Moment hierarchy for the spin-3/2 Heisenberg model on a bond-depleted triangular lattice, J = (−1, −0.5, −0.5, 1)

Spins 3/2 sit on an infinite triangular lattice with 1/12 of its bonds removed. Its 2D cell has four sites (A1, A2, B1, B2), and B2(−1,1) is B2 shifted by (−1,1) cells. Each cell's eleven bonds form four symmetry classes:
class 1, J₁ = −1: A1–B1, A1–B2(−1,1), A2–B1(1,−1), A2–B2 (making squares)
class 2, J₂ = −0.5: A1–B1(1,0), A1–B2, A2–B1, A2–B2(−1,0) (making squares)
class 3, J₃ = −0.5: B1–B2(−1,0) (making dimers)
class 4, J₄ = 1: A1–A2, A1–A2(0,1) (making chains)
H = Σ J Sᵢ·Sⱼ counts each bond once, with ħ = 1. Bound the ground-state energy per site, e.

Bounds and proved ranges are rounded outwards (lower ends down, upper ends up), and a tiny safety margin can shift even round values. Gaps and percentages come from the printed numbers.

Let c₁, c₂, c₃, c₄ be the means of ⟨S·S⟩ over each class. Then e = −c₁ − 0.5 c₂ − 0.125 c₃ + 0.5 c₄. Squares give a first bound. Their four-spin terms cancel by S×S = iS, and an unbonded pair is given its extreme S·S.
Let S be A1's spin, and L₁ the sum over B1, B2(−1,1), L₂ the sum over B1(1,0), B2 and L₄ the sum over A2, A2(0,1). For U = 5.9 S − 1.5 L₁ + 1.5 L₄ + iS×(L₁ − L₄) and V = −8.8 + S·(L₁ − L₄),
  0 ≤ U†·U + V² = 207.9775 − 51.1 S·L₁ + 43.1 S·L₄ + 6L₁² − 12L₁·L₄ + 6L₄².
On average S·L₁ = 2c₁, S·L₄ = 2c₄, L₁² ≤ 12, L₁·L₄ ≥ −7.5 + 2c₂ and L₄² ≤ 12, so −102.2 c₁ − 24c₂ + 86.2 c₄ ≥ −441.9775.
Let S be B1's spin, and L₁ the sum over A1, A2(−1,1), L₂ the sum over A1(−1,0), A2 and L₃ the spin of B2(−1,0). For U = 4S − 1.5 L₁ − 1.1 L₂ − 0.3 L₃ + iS×(L₁ + 0.7 L₂ + 0.2 L₃) and V = −6 + S·(L₁ + 0.7 L₂ + 0.2 L₃),
  0 ≤ U†·U + V² = 96 − 36S·L₁ − 24.83 S·L₂ − 6.56 S·L₃ + 6L₁² + 8.55 L₁·L₂ + 2.4 L₁·L₃ + 3.0475 L₂² + 1.71 L₂·L₃ + 0.24 L₃².
On average S·L₁ = 2c₁, S·L₂ = 2c₂, S·L₃ = c₃, L₁² ≤ 12, L₁·L₂ ≤ 4.5 + 2c₄, L₁·L₃ ≤ 4.5, L₂² ≤ 12, L₂·L₃ = 2c₂ and L₃² = 3.75, so −72c₁ − 46.24 c₂ − 6.56 c₃ + 17.1 c₄ ≥ −254.745.
Multiplying by 0.004239 and 0.007872 and adding gives e ≥ −3.8789 + R, with the remainder R = 0.00001 c₁ − 0.03427 c₂ − 0.07336 c₃ − 0.00002 c₄ (rounded away from zero). Since c₁ ≥ −15/4, c₂ ≤ 9/4, c₃ ≤ 9/4 and c₄ ≤ 9/4, R ≥ −0.24225. So e ≥ −4.1212.

Any state bounds e from above. These repeat a unit along the given cell vectors, perhaps with commuting or disjoint gates on top, so that interval arithmetic can evaluate them on the infinite lattice.
optimized unit | repeated by | e ≤
eight unentangled spins | (2,−1) (0,1) | −2.8125 + 10⁻⁶
eight spins with 22 commuting gates exp(−iθSᶻSᶻ), one a bond, in local axes | (2,−1) (0,1) | −2.8804
two 8-site clusters | (2,0) (0,2) | −2.8715
two 8-site clusters joined by six 2-site gates | (2,−1) (0,2) | −2.8927

The matrix ⟨P†Q⟩ over any list of operators is positive semidefinite in every state. A ground state averaged over symmetries keeps its energy, so entries can be equated under translations and 4 point operations, and many vanish or coincide by spin symmetries and time reversal. Optimizing over the remaining entries, or moments, is a semidefinite program, whose dual certificate is verified in interval arithmetic. Lists are centred on A1 and B1, with 1 included, and reach is the sum of an operator's sites' distances from the centre, in bonds. For example, with A1, B1, B2 as sites 0 to 2, the matrix's real part, summed over components, includes
P \ Q | S₀ | S₁ | S₂ | iS₀×S₁ | iS₀×S₂
S₀ | 15/4 | c₁ | c₂ | −c₁ | −c₂
S₁ | c₁ | 15/4 | ⟨S₁·S₂⟩ | c₁ | 0
S₂ | c₂ | ⟨S₁·S₂⟩ | 15/4 | 0 | c₂
iS₀×S₁ | −c₁ | c₁ | 0 | 225/16 − c₁ − ⟨(S₀·S₁)²⟩ | (15/4)⟨S₁·S₂⟩ − Re⟨(S₀·S₁)(S₀·S₂)⟩
iS₀×S₂ | −c₂ | 0 | c₂ | (15/4)⟨S₁·S₂⟩ − Re⟨(S₀·S₁)(S₀·S₂)⟩ | 225/16 − c₂ − ⟨(S₀·S₂)²⟩

rung | operators added (how many at each centre) | moments | e ≥ | relative gap to −2.8927 | uncertified c₁, c₂, c₃, c₄ | seconds
1 | Sᵢ to reach 1 (7+6) | 13 | −4.6876 | 62% | 3.28, 0.94, 3.75, −0.94 | <0.1
2 | Sᵢ to reach 2 (19+17) | 42 | −4.6876 | 62% | 3.28, 0.94, 3.75, −0.94 | <0.1
3 | Sᵢ·Sⱼ on bonds to reach 4 (39+33) | 228 | −4.6876 | 62% | 3.28, 0.94, 3.75, −0.94 | <0.1
4 | Sᵢ×Sⱼ on bonds to reach 3 (27+25) | 436 | −3.0667 | 6.0% | 1.76, 0.48, 2.24, −1.57 | 0.2
5 | rank-2 SᵢSⱼ on bonds to reach 3 (27+25) | 436 | −3.0667 | 6.0% | 1.76, 0.48, 2.24, −1.57 | 0.2
6 | products of spins two steps apart to reach 2 (66+51) | 1164 | −3.0099 | 4.1% | 1.82, 0.41, 2.17, −1.42 | 0.9
7 | three-spin products to reach 2 (60+40) | 1373 | −2.9549 | 2.2% | 1.83, 0.37, 2.21, −1.33 | 1
8 | Sᵢ·Sⱼ on bonds to reach 7 (120+117); Sᵢ×Sⱼ on bonds to reach 5 (67+60); rank-2 SᵢSⱼ on bonds to reach 5 (67+60); products of spins two steps apart to reach 3 (132+105) | 4384 | −2.9452 | 1.8% | 1.83, 0.38, 2.20, −1.30 | 16
Rank 2 is the symmetric traceless part of the tensor product, and pairs two steps apart get all three products. Three-spin products live on connected triples, as Sᵢ(Sⱼ·Sₖ) and Sᵢ·(Sⱼ×Sₖ). The levels of a bond require −c₁ ≥ −2.25, but rungs 1, 2 and 3 have −3.28, −3.28 and −3.28. Rung 4 has −1.76.

Starting from rung 7's −2.9549, each group of operators is either dropped or extended by one shell, and the extensions' gains were used to choose rung 8:
operators | e ≥ if dropped | next reach (how many) | moments | e ≥ if extended
Sᵢ | −2.9747 | 3 (37+35) | 1717 | −2.9545
Sᵢ·Sⱼ on bonds | −2.9711 | 5 (67+60) | 1724 | −2.9519
Sᵢ×Sⱼ on bonds | −3.0349 | 4 (39+33) | 1653 | −2.9541
rank-2 SᵢSⱼ on bonds | −2.9549 | 4 (39+33) | 1653 | −2.9549
products of spins two steps apart | −2.9665 | 3 (132+105) | 2206 | −2.9506
three-spin products | −3.0099 | not run | – | –
Dropping Sᵢ×Sⱼ on bonds costs most, 0.08 or 129% of that rung's gap. Of the extensions that were run, that of products of spins two steps apart gains most, 0.0043 or 6.9% of that rung's gap.

Rung 8 raises the −4.1212 worked out above to −2.9452, with a separate certificate that isn't printed. So −2.9452 ≤ e ≤ −2.8927, which is 0.0802 to 0.1327 below the unentangled state's −2.8125. Minimizing and maximizing a mean under rung 7 and e ≤ −2.8927 bounds it too.
symmetry-averaged mean | rung 8, uncertified | best trial state | proved range
c₁ | 1.831 | 1.880 | 1.462 to 2.086
c₂ | 0.375 | 0.286 | −0.783 to 1.270
c₃ | 2.201 | 2.245 | not run
c₄ | −1.303 | −1.178 | −2.199 to −0.184
S·S on A1–A2(1,0) (2 steps) | −0.205 | not run | ≥ −2.784
S·S on A1–B1(0,1) (2 steps) | 1.736 | not run | 0.887 to 2.077
S·S on A1–A2(−1,0) (3 steps) | 1.292 | not run | ≥ −0.598
S·S on A1–B1(0,−1) (3 steps) | 1.772 | not run | not run
S·S on A1–A1(1,1) (4 steps) | 0.415 | not run | not run

At other values of the spin S, rung 7 and a state with commuting gates, its repeating unit and angles chosen afresh for each row, give these bounds, beside the rung's uncertified means, all divided by S²:
S | e/S² ≥ | e/S² ≤ | relative gap | c₁ | c₂ | c₃ | c₄ | S·S on A1–A2(1,0)
1/2 | −1.4931 | −1.3767 | 8.5% | 0.67 | −0.04 | 0.95 | −1.45 | 0.06
1 | −1.3548 | −1.2985 | 4.3% | 0.78 | 0.12 | 0.97 | −0.80 | −0.06
2 | −1.2949 | −1.2719 | 1.8% | 0.83 | 0.19 | 0.99 | −0.50 | −0.10
5/2 | −1.2847 | −1.2672 | 1.4% | 0.84 | 0.20 | 0.99 | −0.44 | −0.09
3 | −1.2782 | −1.2641 | 1.1% | 0.85 | 0.21 | 0.99 | −0.41 | −0.08